Rydberg blockade on a 14-site patch of the square lattice, at detuning Δ = 0

14 atoms sit on a square grid of spacing 1 (dots are empty):
  1  2  3  4  5  6
  .  .  7  8  .  .
  9 10 11 12 13 14
A radius of 1.2 blockades 15 pairs: 1–2, 2–3, 3–4, 3–7, 4–5, 4–8, 5–6, 7–8, 7–11, 8–12, 9–10, 10–11, 11–12, 12–13, 13–14. No such pair may be doubly excited. In units of half the Rabi frequency, H = −Σ σˣᵢ − Δk on the allowed configurations, where k counts excited atoms and Δ = 0. Bound the lowest energy E₀.

Bounds, including those on Hψ/ψ, ⟨k⟩ and the cliques' levels, are rounded outwards (lower ones down, upper ones up). Widths come from the printed bounds.

Keeping the blockade only inside the cliques {1,2}, {3,4}, {5,6}, {7,8}, {9,10}, {11,12}, {13,14} enlarges the space, which can only lower the energy. Each clique is then a superatom whose drive grows as √size, with lowest level −√2 > −1.415, so E₀ ≥ −7×1.415 = −9.905.

Off-diagonal elements are ≤ 0, so E₀ ≥ min Hψ/ψ for any ψ > 0 (Barta). The N(k) configurations with k excitations leave at most F(k) atoms free to be excited. Take ψ = 0.71ᵏ. Then Hψ/ψ (last column) is lowest for an excited set that leaves the most free:
k | N | such a set | its free atoms | F | −k/0.71 − 0.71F ≥
0 | 1 | {} | {1…14} | 14 | −9.94
1 | 14 | {1} | {3…14} | 12 | −9.93
2 | 76 | {1,6} | {3,4,7…14} | 10 | −9.92
3 | 206 | {1,6,9} | {3,4,7,8,11,12,13,14} | 8 | −9.91
4 | 296 | {1,6,9,14} | {3,4,7,8,11,12} | 6 | −9.9
5 | 218 | {1,3,8,9,11} | {5,6,13,14} | 4 | −9.89
6 | 72 | {1,3,5,8,9,11} | {13,14} | 2 | −9.88
7 | 8 | {1,3,5,8,9,11,13} | {} | 0 | −9.86
So this ψ gives E₀ ≥ −9.94. From above, ψ = 0.65ᵏ weights the rows by N×0.4225ᵏ ≈ 1, 5.92, 13.6, 15.5, 9.43, 2.93, 0.410, 0.0192. The unrounded weights give ⟨k⟩ ≥ 2.758, so E₀ ≤ −(2/0.65)⟨k⟩ ≤ −8.48.

Now let ψ be any function of k. Barta gives E₀ ≥ −9.9 if every ratio r(k) = ψ(k+1)/ψ(k) has F(k)r(k) ≤ 9.9 − k/r(k−1). Rounding each down:
  r(0) = 9.9/14 → 0.7071
  r(1) = (9.9 − 1/0.7071)/12 → 0.7071
  r(2) = (9.9 − 2/0.7071)/10 → 0.7071
  r(3) = (9.9 − 3/0.7071)/8 → 0.7071
  r(4) = (9.9 − 4/0.7071)/6 → 0.7071
  r(5) = (9.9 − 5/0.7071)/4 → 0.7072
  r(6) = (9.9 − 6/0.7072)/2 → 0.7079
and finally 9.9 − 7/0.7079 ≈ 0.012 ≥ 0. This is a tridiagonal eigenproblem with squared off-diagonals (k+1)F(k) = 14, 24, 30, 32, 30, 24, 14. Rayleigh's upper bound replaces F(k) by its mean (k+1)N(k+1)/N(k), giving 14, 2²×76/14 ≈ 21.7, 3²×206/76 ≈ 24.4, 4²×296/206 ≈ 23.0, 5²×218/296 ≈ 18.4, 6²×72/218 ≈ 11.9, 7²×8/72 ≈ 5.44.

Barta's and Rayleigh's bounds, each optimized separately, with parameters counted after symmetry and widths relative to the 8.6191 that driving provably gains:
  ψ(k), from the two tridiagonal eigenvalues (7 parameters): [−9.8995, −8.4986], 16%
  a factor per excited atom (4 parameters): [−9.8995, −8.5691], 15%
  × a function of k (10 parameters): [−9.4028, −8.5746], 9.6%
  × a factor per free atom (13 parameters): [−8.7990, −8.6145], 2.1%
  × pair factors at distance 2 in the blockade graph (17 parameters): [−8.7458, −8.6152], 1.5%
  eigenvector (all 891 configurations): [−8.6192, −8.6191]

Eigenvectors also give E₀ ≥ −7.9186 at Δ = −0.25 and −9.4034 at 0.25. By concavity in Δ, the ground state's ⟨k⟩ lies between 4(8.6191 − 7.9186) = 2.802 and 4(9.4034 − 8.6191) = 3.1372.